2 + 10 unequal charges on the sphere S² with the Coulomb repulsion 1/r

12 classical particles lie on the unit sphere in ℝ³: 2 of kind A with charge q = 1 and 10 of kind B with charge q = 3. A pair at chord distance r has the energy qq′ times 1/r. Enclose the lowest total energy E₀.

Bounds are rounded outwards (lower ones down, upper ones up). Unless stated otherwise, gaps come from the printed bounds.

With t = x·y = 1 − r²/2, two unit charges have f(t) = 1/(2 − 2t)^(1/2). The zonal polynomials of S² are P₁ = t, P₂ = (3t² − 1)/2, P₃ = (5t³ − 3t)/2, P₄ = (35t⁴ − 30t² + 3)/8, … By the addition theorem, Σ_ij z_i z_j P_k(t_ij) ≥ 0 for any weights z.

First take z = q. Then any h = Σ c_k P_k ≤ f with c₁, c₂, … ≥ 0 gives E₀ ≥ [1024c₀ − 92h(1)]/2, as Σq = 32 and Σq² = 92. That is the Delsarte–Yudin problem for M = 256/23 ≈ 11.13 equal particles. If their low multipoles vanished, a particle's partners would have Σ t^j = M⟨t^j⟩ − 1, with the uniform average ⟨t^j⟩, that is −1, 2.7101, −1, 1.2261, −1, … The best h of degree m touches f at the nodes t of their Gauss or Radau rule, with weights w, and proves 46 Σ w f. The table uses the unrounded t and w.
m | t (w) | f(t) | lower bound
1 | −0.099 (10.13) | 0.6746 | 314.3
2 | −1 (2.44), 0.187 (7.69) | 0.5000, 0.7844 | 333.5
3 | −0.650 (4.65), 0.369 (5.48) | 0.5505, 0.8903 | 342.16
4 | −1 (0.84), −0.482 (4.47), 0.415 (4.82) | 0.5000, 0.5808, 0.9242 | 343.635

A single h touches f at the same t for all pairs, whatever their charges. Instead give pairs of the kinds a and b their own h_ab = c_ab + Σ G_k[a, b] P_k ≤ f. If the matrices G_k are positive semidefinite, each multipole term T_k = ½ Σ_ij q_i q_j G_k[a_i, a_j] P_k(t_ij) is nonnegative, and E is a constant plus Σ_pairs qq′(f − h_ab) + Σ T_k. A certificate of degree 4, checked in interval arithmetic, is
h_AA = 0.84739 + 0.6421 P₁ + 0.4381 P₂ + 0.2805 P₃ + 0.137 P₄
h_AB = 0.84623 + 0.5741 P₁ + 0.3427 P₂ + 0.1741 P₃ + 0.0592 P₄
h_BB = 0.82762 + 0.5134 P₁ + 0.2681 P₂ + 0.1081 P₃ + 0.0256 P₄
The G_k pass an exact positivity test, with determinants 6.3×10⁻⁵, 1.1×10⁻⁵, 1.1×10⁻⁵, 2.6×10⁻⁶. The constant is qq′c_ab for each pair, less ½q² Σ_k G_k[a, a] for each particle:
E₀ ≥ 1 × 0.84739 + 60 × 0.84623 + 405 × 0.82762 − 1 × 1.4977 − 45 × 0.9152 = 344.12559.

Semidefinite programs give the best certificates. The middle columns are the dual optimum's nearest shell with at least 0.05 partners, as t (partners), and are uncertified.
degree | A around A | A around B | B around B | lower bound | seconds
1 | 0.028 (1) | −0.038 (2) | −0.108 (9) | 314.4 | 0.07
2 | 0.37 (1) | 0.278 (1.49) | 0.172 (6.85) | 333.7 | 0.1
4 | 0.724 (0.75) | 0.576 (0.79) | 0.384 (4.46) | 344.142 | 0.2
5 | −0.03 (0.11) | 0.587 (0.84) | 0.383 (4.43) | 344.189 | 0.2
9 | 0.018 (1) | 0.581 (0.86) | 0.39 (4.31) | 344.264 | 0.5
16 | −0.021 (0.85) | 0.58 (0.86) | 0.391 (4.29) | 344.267 | 0.8

The best of 800 numerical descents (point group C2v) has its nearest pairs in these ranges (up to four in a row).
pairs | t (partners) | energy of all such pairs
A around A | 0.36 (1) | 0.883
A around B | 0.62 (0.4), 0.56 (0.4), −0.36 to −0.39 (1), −1 (0.2) | 47.647
B around B | 0.44 to 0.36 (3.8), 0.26 (0.4), 0.14 (0.2), −0.27 (0.8) | 295.957
So 344.267 ≤ E₀ ≤ 344.487. Relative to the correlation energy (the 121.5 saved over random positions), the gap is 0.70% with a single h of degree 4, and with matrices 25% at degree 1, 8.9% at 2, 0.28% at 4, 0.25% at 5, 0.18% at 9 and 0.18% at 16.

From unrounded values, the last gap comes from f − h on BB pairs (41%), T₅ (14%), f − h on AA pairs (12%), T₄ (9%) and other terms, each no larger (24% in all). In the degree-16 certificate, the top eigenvectors of G₁, G₂, …, times the charges, weight a B 2.63, 2.26, 1.75, 1.15, 0.37 times as much as an A, against the charge ratio 3.